Two equal rooms joined by two doors

The hard box 0 < x < 12, 0 < y < 12 has a thin hard wall at x = 6, open for 0 < y < 1 and 2 < y < 10. Bound the lowest levels of the continuum −∇².

Bounds, including those on the lowest level's shift, are rounded outwards (lower ones down, upper ones up). Gaps and the shift come from the printed numbers.

Without the wall, the first levels are π²/72 = 0.1371 and 5π²/144 = 0.34269. With the doors shut, the first is 5π²/144 = 0.34269. At energy E, the mode sin qy with q = mπ/12 has κ = √(q² − E), and with unit value at the wall and zero at both ends, its slope drops there by D = 2κ coth 6κ.

Weinstein's method lowers the levels by relaxing ψ = 0 on the wall to the single condition ∫gψ dy = 0. Take g = 3 on (1, 1.25), 3 on (1.25, 1.75), 11 on (1.75, 2), 12 on (10, 10.25) and 2 on (10.25, 12), so that G = ∫g sin qy dy = [3 cos(q) + 8 cos(7q/4) − 11 cos(2q) + 12 cos(10q) − 10 cos(41q/4) − 2 cos(12q)]/q. At E = 0.159:

m | κ | D | G | G²/D ≤
1 | 0.300767i | −0.14326 | 4.2892 | −128.4
2 | 0.33935 | 0.7022 | −0.228 | 0.1
3 | 0.6766 | 1.354 | 9.719 | 69.8
4 | 0.9683 | 1.937 | −0.461 | 0.2
5 | 1.247 | 2.494 | 8.271 | 27.5
6 | 1.5193 | 3.039 | −0.734 | 0.2
7 | 1.7887 | 3.577 | 1.736 | 0.9
8 | 2.056 | 4.112 | −1.083 | 0.3
9 | 2.322 | 4.644 | −4.296 | 4.0
10 | 2.5874 | 5.175 | −1.466 | 0.5

The later terms add at most 20.1, for a total of at most −4.8. A negative total means that the constraint removes the one level below E, so λ₁ ≥ 0.159. From above, let ψ solve −∇²ψ = Eψ in each room. Across the doors it is piecewise linear, with 0 at the ends and 0 at 0.5, 1 at 2.5, 3 at 6 and 1 at 9.5. Its transform is F = [−2 sin(2q) + 10/7 sin(5q/2) + 8/7 sin(6q) + 10/7 sin(19q/2) − 2 sin(10q)]/q². At E = 0.166:

m | κ | D | F | F²D ≤
1 | 0.312188i | −0.19474 | 12.8712 | −32.26
3 | 0.67145 | 1.3438 | −4.0580 | 22.13
5 | 1.244 | 2.488 | −0.718 | 1.29
7 | 1.7867 | 3.573 | −0.588 | 1.24
9 | 2.3207 | 4.641 | 0.729 | 2.47
11 | 2.851 | 5.702 | 0.3767 | 0.81
13 | 3.379 | 6.758 | 0.122 | 0.11
15 | 3.906 | 7.812 | −0.404 | 1.28
17 | 4.432 | 8.864 | −0.186 | 0.31
19 | 4.9575 | 9.915 | 0.020 | 0.01

The modes that the table skips have F = 0. The later terms add at most 1.58, for a total of at most −1.03. This has the sign of ∫|∇ψ|² − Eψ², so λ₁ ≤ 0.166. With several functions of each kind the sums become matrices, whose negative eigenvalues count the levels. The first row below starts afresh, with a constant g on each piece of wall and a single hat function in each door, and later rows subdivide these, most finely near the wall's tips. Levels that the first row already fixes to within 0.05% are left out.

functions g, ψ | λ₁ | λ₃ | λ₅ | λ₁'s gap/shift | time
2, 2 | 0.155 to 0.178 | 0.406 to 0.549 | 0.6853 to 0.6883 | 13% | 0.1 s
8, 7 | 0.1601 to 0.1641 | 0.418 to 0.452 | 0.6858 to 0.6883 | 2.2% | 0.1 s
15, 16 | 0.16074 to 0.16144 | 0.4199 to 0.4236 | 0.6859 to 0.6872 | 0.39% | 0.2 s
32, 35 | 0.160922 to 0.160997 | 0.4204 to 0.4210 | 0.6859 to 0.6861 | 0.041% | 0.3 s

The shift of λ₁ from the shut room is 0.1816 to 0.1818, and the table divides by the first. This shift is also the splitting from the lowest odd state, since that ignores the doors.